Young-diagram inequalities for the SU(3) distorted diamond chain

For each n ∈ ℤ, the sites aₙ, bₙ and cₙ have three states (colours), P swaps two sites, and

H = Σₙ [P(aₙ, bₙ) + P(cₙ, aₙ₊₁) + 2 P(bₙ, cₙ) − P(aₙ, cₙ) − P(bₙ, aₙ₊₁)].

Bound the ground-state energy per cell, e, in exact rationals.

Bounds and percentage ranges are rounded outwards (lower ends down, upper ends up). The gap and percentages come from the printed bounds.

Averaged over n, let x = ⟨P(aₙ, bₙ) + P(cₙ, aₙ₊₁)⟩/2, y = ⟨P(bₙ, cₙ)⟩ and z = ⟨P(aₙ, cₙ) + P(bₙ, aₙ₊₁)⟩/2, so that e = 2x + 2y − 2z. A block here is two groups of sites, with one coupling inside each and one between them. The sum P(A) of all swaps in a group equals Σ(column − row) over the boxes of its Young diagram, which has at most three rows and is written by row lengths. The swaps across are P(A; B) = P(A ∪ B) − P(A) − P(B), and α⊗β → γ gives the diagrams of A, B and A ∪ B. A block's lowest level, averaged over its images under the lattice's symmetries, is a linear inequality on the means, and a linear program combines these.

Single bonds give x ≥ −1, y ≥ −1 and z ≤ 1, so e ≥ −2 − 2 − 2 = −6.

Blocks of three sites:
- 2P(a₁, c₁; b₁) − P(a₁, c₁) is least for [11]⊗[1] → [111], at 2(−3 + 1) − (−1) = −3, tied with [2]⊗[1] → [21], so 2x + 2y − z ≥ −3 (the last optimum had −5).
Then e = (2x + 2y − z) − z ≥ −3 − 1 = −4. An optimal point is x = 0, y = −1, z = 1. Such blocks of four, five or six gain nothing in x, y and z alone.

All two-group blocks of up to six among seven consecutive sites (ordered a₁, b₁, c₁, a₂, …), with 12 unknowns, stay at −4.

From above, take products of antisymmetrized blocks. A swap is −1 inside one, and between blocks its mean is the chance of equal colours. Periods of 1, 2, 3 and 4 cells were searched.
- Single sites, repeated every two cells: give colour 1 to a₁, c₁, b₂ and colour 2 to b₁, a₂, c₂. Then x = 0, y = 0 and z = 1, so e ≤ −2.
- Pairs: nothing lower was found.
- Up to three sites: nothing lower was found.

Numerically, weighted clusters of 9 sites certify e ≥ −3.749 (2 s for the best cluster tried), and a matrix-product state of bond dimension 32 certifies e ≤ −3.677 (3 s). The gap between the rational bounds −4 and −2 is 2.00, about 46% of the best upper bound's depth below the infinite-temperature energy of 2/3. By the numerical bounds, the rational lower bound's own error is 12 to 17% of that gap.

The matrix-product state has x = −0.471, y = −0.557 and z = 0.811 (uncertified). Its excess over −4 is the sum of each inequality's slack times its multiplier:

inequality | slack | multiplier | product
2x + 2y − z ≥ −3 | 0.133 | 1 | 0.133
z ≤ 1 | 0.189 | 1 | 0.189

These products, from the rounded means, add up to 0.322.

With coupling J on the z bonds, e = 2x + 2y + 2Jz. Other blocks then matter too:
- P(a₁, a₂; b₁, c₁) is least for [11]⊗[2] → [211], at −2 + 1 − 1 = −2, tied with [2]⊗[11] → [211] and [2]⊗[2] → [22], so x + z ≥ −1.

J | optimal x, y, z | e ≥
−8 to −1/2 | 0, −1, 1 | −2 + 2J
−1/2 to 0 | −2/3, −1, −1/3 | −10/3 − (2/3)J